# Completing a square for each off-diagonal term: 2 electrons in 3 orbitals of [CH₂=CHCH₂···H···CH₂CH=CH₂]⁺ with H1 1.21 Å from C2 and 1.49 Å from C10

The reacting complex [CH₂=CHCH₂···H···CH₂CH=CH₂]⁺, with H1 1.21 Å from C2 and 1.49 Å from C10, in a straight line. Bond lengths in Å: C11–C12 1.32. We keep 2 electrons in 3 delocalized RHF/6-31G* orbitals, named by their main parts, and freeze the other 44. Filled in the mean field: 1 = π(C11–C12). Empty: 2 = σ*(H1–C10) + π*(C11–C12), 3 = σ*(H1–C10) − π*(C11–C12). Only the repulsion integrals that round to at least 30 millihartree in size are kept, and the mean field of the others is included in h.

H = Σ h_pq E_pq + ½ Σ (pq|rs) (E_pq E_rs − δ_qr E_ps), where E_pq = a†_p↑ a_q↑ + a†_p↓ a_q↓. It is defined by these rounded integrals, in units of 5 millihartree, with h_pq = h_qp and (pq|rs) = (qp|rs) = (rs|pq). Any others are zero.
h11 = −203, h22 = −125, h33 = −112, h13 = 9, h23 = 22
(11|11) = 87, (11|22) = 67, (11|33) = 79, (22|22) = 79, (22|33) = 76, (33|33) = 85
(12|12) = 15, (13|13) = 17, (23|23) = 28
(11|13) = −9, (11|23) = −16, (22|23) = 7, (33|13) = −7
(12|13) = −9, (12|23) = 15

Proved bounds are rounded outwards, the gaps between them come from the printed numbers, and a number after “at most” is rounded up. Means, estimates and other approximate numbers below are rounded one at a time, so a list of them can miss its exact total in the last digit, and one that shows as zero may just be small. The bounds and gains that are used to compare choices come from unrounded coefficients, so a proof with rounded ones can differ from them. Choices that are combined are tuned again together, so their gains do not simply add.

The aim is to bound the lowest energy E with one up and one down electron from below, by using the Cauchy–Schwarz inequality to trade every term that moves electrons for terms that only count them.

## A trial state

H is small enough to diagonalize numerically, so we use the ground state and its energy to choose a short trial state, allowing up to nine configurations and 30 determinants in all. For an upper bound, mix these configurations, where |0↑↓⟩ means a†_2↑ a†_3↓ acting on the vacuum, and so on:
φ1 = |200⟩
φ2 = |002⟩
φ3 = |0↑↓⟩ − |0↓↑⟩
φ4 = |020⟩
φ5 = |↑↓0⟩ − |↓↑0⟩
The determinant |200⟩ has the energy −2·203 + 87 = −319. By the Slater–Condon rules, the lower triangle of ⟨φi|H + 319|φj⟩ is
φ1: 0
φ2: 17, 180
φ3: −18, 44, 372
φ4: 15, 28, 58, 148
φ5: 0, 0, 48, 0, 146
Take ψ = 100 φ1 − 9 φ2 + 8 φ3 − 11 φ4 − 2 φ5. Then ⟨ψ|H + 319|ψ⟩ = −48056 and ⟨ψ|ψ⟩ = 10338, so E ≤ −319 − 48056/10338 ≤ −323.64.

## The terms to pay for

Write a1 = a_1↑ and b1 = a_1↓, x1 = a1†a1 and y1 = b1†b1 for their occupations, x1′ = 1 − x1, and so on. Let D be the part of H that is diagonal in these occupations. The ground state can be taken even or odd under reversing all spins. Then a term and its mirror image have the same mean, so we add their coefficients, and we average over each determinant and its mirror image. Measured from −319, D has the values
|200⟩ 0, |↑↓0⟩ 58, |↑0↓⟩ 83, |020⟩ 148, |0↑↓⟩ 158, |002⟩ 180

The amplitude of a single hop can depend on the other occupations. Wherever the hop can act, we can rewrite it by using x + x′ = 1 and the fixed numbers of electrons: the x add up to 1 and the y add up to 1. We choose the form whose pieces will be cheapest, which usually means factors that are rarely 1 in ψ:
a3†a1: 18 − 18 y1 − 30 x2 − 14 y3 becomes 18 y2 + 4 y3
a3†a2: 44 − 14 x1 − 32 y1 + 14 y2 becomes 12 y1 + 58 y2 + 44 y3

The rest of H is then Σ t (X + X†), with these terms.

| term | X | t | 2t ⟨X⟩ in ψ |
| --- | --- | --- | --- |
| 1 | a1†b2†b1a2 | 15 | 0.01 |
| 2 | a1†b3†b1a2 | −18 | 0.00 |
| 3 | a1†b3†b2a2 | 30 | 0.00 |
| 4 | a1†b3†b1a3 | 17 | 0.00 |
| 5 | a2†b2†b1a1 | 15 | −3.19 |
| 6 | a2†b3†b1a1 | −18 | −2.79 |
| 7 | a2†b3†b2a1 | 30 | −0.09 |
| 8 | a2†b3†b2a3 | 28 | 0.35 |
| 9 | a3†b3†b1a1 | 17 | −2.96 |
| 10 | a3†b3†b2a2 | 28 | 0.54 |
| 11 | y2a3†a1 | 18 | −0.06 |
| 12 | y3a3†a1 | 4 | 0.00 |
| 13 | y1a3†a2 | 12 | 0.00 |
| 14 | y2a3†a2 | 58 | −0.99 |
| 15 | y3a3†a2 | 44 | −0.61 |

## Choosing how to factor each term

If X = ±A†B, and α and β are positive with αβ ≥ t², then
α A†A + β B†B + t (X + X†) = (αA ± tB)†(αA ± tB)/α + (β − t²/α) B†B ≥ 0.
So the term can be traded for −α A†A − β B†B, which is diagonal. In a state where these two have the means p and q, the best ratio is α/β = q/p, and the trade costs 2|t| √(pq). We want the factoring with the smallest pq, among those with at most two fermion operators in each factor. To estimate p and q, use ψ, adding 0.001 to the probability of every determinant, without normalizing again, so that none is free.

Term 6, a2†b3†b1a1:
(b3a2)†(b1a1): ⟨x2y3⟩ ≈ 0.00719 and ⟨x1y1⟩ ≈ 0.96831, which costs about 3.00
−(b1†a2)†(b3†a1): ⟨x2y1′⟩ ≈ 0.0199 and ⟨x1y3′⟩ ≈ 0.9697, which costs about 5.00
(a1†a2)†(b3†b1): ⟨x1′x2⟩ ≈ 0.02128 and ⟨y1y3′⟩ ≈ 0.97069, which costs about 5.17
(b1†b3)†(a2†a1): ⟨y1′y3⟩ ≈ 0.017 and ⟨x1x2′⟩ ≈ 0.971, which costs about 4.63
−(a1†b3)†(a2†b1): ⟨x1′y3⟩ ≈ 0.01603 and ⟨x2′y1⟩ ≈ 0.96931, which costs about 4.49
(a1†b1†)†(a2†b3†): ⟨x1′y1′⟩ ≈ 0.036 and ⟨x2′y3′⟩ ≈ 0.978, which costs about 6.75
Take (b3a2)†(b1a1).

Term 9, a3†b3†b1a1:
(b3a3)†(b1a1): ⟨x3y3⟩ ≈ 0.0088 and ⟨x1y1⟩ ≈ 0.9683, which costs about 3.14
−(b1†a3)†(b3†a1): ⟨x3y1′⟩ ≈ 0.016 and ⟨x1y3′⟩ ≈ 0.970, which costs about 4.24
(a1†a3)†(b3†b1): ⟨x1′x3⟩ ≈ 0.017 and ⟨y1y3′⟩ ≈ 0.971, which costs about 4.37
(b1†b3)†(a3†a1): ⟨y1′y3⟩ ≈ 0.017 and ⟨x1x3′⟩ ≈ 0.971, which costs about 4.37
−(a1†b3)†(a3†b1): ⟨x1′y3⟩ ≈ 0.016 and ⟨x3′y1⟩ ≈ 0.970, which costs about 4.24
(a1†b1†)†(a3†b3†): ⟨x1′y1′⟩ ≈ 0.0359 and ⟨x3′y3′⟩ ≈ 0.9838, which costs about 6.39
Take (b3a3)†(b1a1).

Term 10, a3†b3†b2a2:
(b3a3)†(b2a2): ⟨x3y3⟩ ≈ 0.0088 and ⟨x2y2⟩ ≈ 0.0127, which costs about 0.59
−(b2†a3)†(b3†a2): ⟨x3y2′⟩ ≈ 0.010 and ⟨x2y3′⟩ ≈ 0.014, which costs about 0.66
(a2†a3)†(b3†b2): ⟨x2′x3⟩ ≈ 0.0170 and ⟨y2y3′⟩ ≈ 0.0213, which costs about 1.07
(b2†b3)†(a3†a2): ⟨y2′y3⟩ ≈ 0.0170 and ⟨x2x3′⟩ ≈ 0.0213, which costs about 1.07
−(a2†b3)†(a3†b2): ⟨x2′y3⟩ ≈ 0.010 and ⟨x3′y2⟩ ≈ 0.014, which costs about 0.66
(a2†b2†)†(a3†b3†): ⟨x2′y2′⟩ ≈ 0.979 and ⟨x3′y3′⟩ ≈ 0.984, which costs about 54.96
Take (b3a3)†(b2a2).

Term 14, y2a3†a2:
(b2a3)†(b2a2): ⟨x3y2⟩ ≈ 0.007 and ⟨x2y2⟩ ≈ 0.013, which costs about 1.11
−(a2†b2)†(a3†b2): ⟨x2′y2⟩ ≈ 0.0086 and ⟨x3′y2⟩ ≈ 0.0141, which costs about 1.28
(y2)†(a3†a2): ⟨y2⟩ ≈ 0.0213 and ⟨x2x3′⟩ ≈ 0.0213, which costs about 2.47
(a2†a3)†(y2): ⟨x2′x3⟩ ≈ 0.0170 and ⟨y2⟩ ≈ 0.0213, which costs about 2.21
Take (b2a3)†(b2a2).

## Balancing the squares

Factor the other terms by the same rule. The bound will be the lowest value of what is left of D, so no determinant may be lowered too far. Each proof is tuned with a small margin for rounding and a slight preference for small α and β, which can lower its bound a little. With the ratios that suit ψ, |002⟩ would be left at about −72.6. Shifting the ratios numerically, to make the lowest value as high as possible, gives these.

| term | t | X | α A†A | β B†B | slack in ψ |
| --- | --- | --- | --- | --- | --- |
| 1 | 15 | (b2a1)†(b1a2) | 15 x1y2 | 15 x2y1 | 0.02 |
| 2 | −18 | (b3a1)†(b1a2) | 25.7 x1y3 | 12.61 x2y1 | 0.00 |
| 3 | 30 | (b3a1)†(b2a2) | 94.5 x1y3 | 9.53 x2y2 | 0.11 |
| 4 | 17 | (b3a1)†(b1a3) | 17 x1y3 | 17 x3y1 | 0.00 |
| 5 | 15 | (b2a2)†(b1a1) | 79 x2y2 | 2.85 x1y1 | 0.49 |
| 6 | −18 | (b3a2)†(b1a1) | 124 x2y3 | 2.62 x1y1 | 0.52 |
| 7 | 30 | (b3a2)†(b2a1) | 17.83 x2y3 | 50.5 x1y2 | 0.04 |
| 8 | 28 | (b3a2)†(b2a3) | 28 x2y3 | 28 x3y2 | 0.69 |
| 9 | 17 | (b3a3)†(b1a1) | 110 x3y3 | 2.63 x1y1 | 0.45 |
| 10 | 28 | (b3a3)†(b2a2) | 34.4 x3y3 | 22.8 x2y2 | 1.07 |
| 11 | 18 | (b2a3)†(b2a1) | 10.7 x3y2 | 30.3 x1y2 | 0.02 |
| 12 | 4 | (b3a3)†(b3a1) | 1.6 x3y3 | 10 x1y3 | 0.01 |
| 13 | 12 | (b1a3)†(b1a2) | 17.1 x3y1 | 8.43 x2y1 | 0.00 |
| 14 | 58 | (b2a3)†(b2a2) | 75.8 x3y2 | 44.38 x2y2 | 0.00 |
| 15 | 44 | (b3a3)†(b3a2) | 41.46 x3y3 | 46.7 x2y3 | 0.00 |

What is left of D is
|200⟩ −8.1, |↑↓0⟩ −7.92, |↑0↓⟩ −7.65, |020⟩ −7.71, |0↑↓⟩ −7.515, |002⟩ −7.46
Its lowest value gives E ≥ −319 − 8.1 = −327.1. That is at most 3.46 below the upper bound. The slacks in the table account for 3.42, and determinants that are left above the lowest for 0.02. Rounding accounts for the remaining 0.02.

## Looking for better squares

No ratios can do much better with these squares, because they can't rule out a mixture of determinants with about these probabilities, each including its mirror image, in which the terms lower the energy by as much as the squares allow:
|200⟩ 0.891, |↑↓0⟩ 0.013, |↑0↓⟩ 0.0063, |020⟩ 0.032, |0↑↓⟩ 0.037, |002⟩ 0.021
These are rounded, and any under 0.000001 are left out, so they may not add up to exactly 1.

A new square can help only if it rules that mixture out.
- Another factoring can help only if its pq is smaller for the mixture.
- Putting 1 = a†a + aa† between A† and B, for any spin orbital, gives factors with one more fermion operator, which lower fewer determinants.
- A square of two products lets its term lower the energy, whatever its sign in ψ. If the term doesn't really lower the energy, add a third product that cancels the other two on ψ. Its cross terms change other terms' coefficients.

For each term, we scan all the other factorings, and all the ways to insert 1 just once in its present factoring, to find which cost least for the mixture. We also scan the terms' factors for a third product that cancels well. The candidates are the most promising few of each kind, judged by their costs and by the terms' signs in ψ.

With the best unrounded ratios, the squares so far give about −327.04. Here are the candidates that the scan picks, with costs from the unrounded probabilities, and each with the rise from that when all the ratios are balanced again (computed, not proved).
1. Square b3a2 + b2a3 − 0.16 b1a1 for term 8. That term's full cost for the mixture is 1.04, and it contributes 0.35 in ψ. Rise: 1.37.
2. Factor some of term 10 as −(b2†a3)†(b3†a2). Its cost for the mixture goes from 1.45 to 1.70. Rise: 0.00.
3. Square b3a3 + b2a2 + 0.2 b1a1 for term 10. That term's full cost for the mixture is 1.45, and it contributes 0.54 in ψ. Rise: 1.99.
4. Factor some of term 12 as −(a1†b3)†(a3†b3). Its cost for the mixture goes from 0.07 to 0.23. Rise: 0.00.
5. Square b2a3 + b2a2 + 0.03 b1a1 for term 14. That term's full cost for the mixture is 2.81, and it contributes −0.99 in ψ. Rise: 0.00.
We add them in turn, largest rise first, and keep up to four that each gain more than 0.03 plus 6% of the gap to the upper bound, both alone and on top of those already kept. If together they close less than 15% of that gap, we keep none.
Take candidates 1 and 3, for a bound of about −323.91.

We scan again, and try five candidates, but none raises the bound by as much as 0.01 (computed, not proved).

## The improved proof

With |A|² = A†A, subtract
28|b3a3 + b2a2 + 0.2 b1a1|², which takes 28 x3y3 + 28 x2y2 + 1.12 x1y1 from D
29.5|b3a2 + b2a3 − 0.16 b1a1|², which takes 29.5 x2y3 + 29.5 x3y2 + 0.7552 x1y1 from D
That leaves t = 9.4 for term 5, t = −8.56 for term 6, t = −1.5 for term 8, t = 11.4 for term 9 and t = 0 for term 10.

| term | t | X | α A†A | β B†B | slack in ψ |
| --- | --- | --- | --- | --- | --- |
| 1 | 15 | (b2a1)†(b1a2) | 15 x1y2 | 15 x2y1 | 0.02 |
| 2 | −18 | (b3a1)†(b1a2) | 24.6 x1y3 | 13.18 x2y1 | 0.01 |
| 3 | 30 | (b3a1)†(b2a2) | 90.8 x1y3 | 9.92 x2y2 | 0.12 |
| 4 | 17 | (b3a1)†(b1a3) | 17 x1y3 | 17 x3y1 | 0.00 |
| 5 | 9.4 | (b2a2)†(b1a1) | 74 x2y2 | 1.2 x1y1 | 0.03 |
| 6 | −8.56 | (b3a2)†(b1a1) | 98 x2y3 | 0.75 x1y1 | 0.01 |
| 7 | 30 | (b3a2)†(b2a1) | 19.61 x2y3 | 45.9 x1y2 | 0.05 |
| 8 | −1.5 | (b3a2)†(b2a3) | 1.5 x2y3 | 1.5 x3y2 | 0.00 |
| 9 | 11.4 | (b3a3)†(b1a1) | 115 x3y3 | 1.14 x1y1 | 0.02 |
| 11 | 18 | (b2a3)†(b2a1) | 11.79 x3y2 | 27.5 x1y2 | 0.03 |
| 12 | 4 | (b3a3)†(b3a1) | 1.7 x3y3 | 9.45 x1y3 | 0.01 |
| 13 | 12 | (b1a3)†(b1a2) | 16.4 x3y1 | 8.79 x2y1 | 0.00 |
| 14 | 58 | (b2a3)†(b2a2) | 83.8 x3y2 | 40.15 x2y2 | 0.00 |
| 15 | 44 | (b3a3)†(b3a2) | 39.04 x3y3 | 49.6 x2y3 | 0.00 |

What is left of D is
|200⟩ −4.9652, |↑↓0⟩ −4.685, |↑0↓⟩ −4.625, |020⟩ −4.07, |0↑↓⟩ −4.4, |002⟩ −3.74
Its lowest value gives E ≥ −319 − 4.9652 = −323.9652. That is at most 0.33 below the upper bound. The slacks in the table account for 0.30, the squares of three products for 0.00, and determinants that are left above the lowest for 0.03.

## Result

So, rounding outwards, −323.97 ≤ E ≤ −323.64 is proved for this Hamiltonian. The window is 0.33 wide (about 1.7 millihartree), against the 4.64 by which the upper bound lies below the lowest determinant. Diagonalizing in floating point gives E ≈ −323.72, which isn't part of the proof.